A sum of squares for the XY model on a triangle with three tails

Each site has a spin ½ with Pauli matrices X, Y, Z, and a string is a product of these. Enclose the lowest eigenvalue E₀ of
  H = −2X₁X₂ − 2X₁X₃ − 2X₁X₄ − 2X₂X₃ − 2X₂X₅ − 2X₃X₆ − Y₁Y₂ − Y₁Y₃ − 2Y₁Y₄ − Y₂Y₃ − 2Y₂Y₅ − 2Y₃Y₆

Bounds are rounded outwards (lower ones down, upper ones up). Unless stated otherwise, percentages come from the rounded numbers as printed.

Giving each term its own lowest eigenvalue, E₀ ≥ −21. The aim is to write the energy as a constant plus squares A†A, whose means cannot be negative. H is unchanged by the site permutations (1 2 3)(4 5 6) and (1 2)(4 5). Average the ground state over the group that these generate, and write ≃ between operators that then have equal means. Then H ≃ −6X₁X₂ − 6X₁X₄ − 3Y₁Y₂ − 6Y₁Y₄. In A†A, two strings with real coefficients leave a cross term only if they commute, and a relative factor i reverses that. Take
  A₁ = 9 − 7X₁X₃ − 6Y₃Y₆ + 2iZ₁X₃Y₄ + 3iX₁Z₂Y₅ − 3iZ₂X₃Y₅
    A₁†A₁ = 188 − 144X₁X₃ − 108Y₃Y₆ − 28Y₁Y₄ − 24Z₁Z₃Y₄Y₆ + 36Z₂Z₃Y₅Y₆ − 12Z₁Z₂Y₄Y₅ ≃ 188 − 144X₁X₂ − 136Y₁Y₄
  A₂ = 7Y₂Y₅ + 6Z₂Z₅ − 2Y₁Y₅ − 2Y₃Y₅
    A₂² = 93 − 84X₂X₅ − 28Y₁Y₂ − 28Y₂Y₃ + 8Y₁Y₃ ≃ 93 − 84X₁X₄ − 48Y₁Y₂
Let W = 2A₁†A₁ + 3A₂², and compare it with the energy term by term:
operator | coefficient in W | in 48H
X₁X₂ | 2·(−144) = −288 | −288
X₁X₄ | 3·(−84) = −252 | −288
Y₁Y₂ | 3·(−48) = −144 | −144
Y₁Y₄ | 2·(−136) = −272 | −288
1 | 2·188 + 3·93 = 655 | 0
So 48H ≃ W − 655 − 36X₁X₄ − 16Y₁Y₄. As ⟨W⟩ ≥ 0 and no string's mean exceeds 1 in size, E₀ ≥ (−655 − 36 − 16)/48 = −707/48 ≥ −14.7292.

For an upper bound, start from the state with X₁X₄ = Y₁Y₄ = X₂X₅ = Y₂Y₅ = X₃X₆ = Y₃Y₆ = 1. With c = cos θ and s = sin θ, U = exp(iθG/2) has U†PU = cP + i·sPG if P anticommutes with G. Apply U in turn for
  G = X₁Z₃Y₆, c₁ = 15/17, s₁ = 8/17
  G = Z₂X₃Y₅, c₂ = 4/5, s₂ = 3/5
  G = Z₁X₂Y₄, c₃ = 15/17, s₃ = 8/17
Only products of the fixed strings have nonzero means in the starting state, so ⟨X₁X₂⟩ = s₁s₂c₃ + c₁s₃ = 192/289, ⟨X₁X₃⟩ = s₁c₃ + c₁s₂s₃ = 192/289, ⟨X₁X₄⟩ = ⟨X₂X₅⟩ = ⟨X₃X₆⟩ = 1, ⟨X₂X₃⟩ = s₂ = 3/5, ⟨Y₁Y₂⟩ = ⟨Y₁Y₃⟩ = ⟨Y₂Y₃⟩ = 0, ⟨Y₁Y₄⟩ = c₁c₃ − s₁s₂s₃ = 933/1445, ⟨Y₂Y₅⟩ = c₂c₃ = 12/17, ⟨Y₃Y₆⟩ = c₁c₂ = 12/17. This gives ⟨H⟩ = −2·(192/289) − 2·(192/289) − 2 − 2·(3/5) − 2 − 2 − 2·(933/1445) − 2·(12/17) − 2·(12/17) = −4038/289 ≤ −13.9723.

Hence −14.7292 ≤ E₀ ≤ −13.9723, a gap of 5.4% of the trial energy's depth below the spectrum's mean (at 0). Numerically (uncertified) E₀ ≈ −14.3144, so the lower bound has 55% of the slack. Of the unrounded lower bound's slack in the ground state, in shares rounded to add up, the squares in turn hold 31%, 35%, and the leftover terms 34%.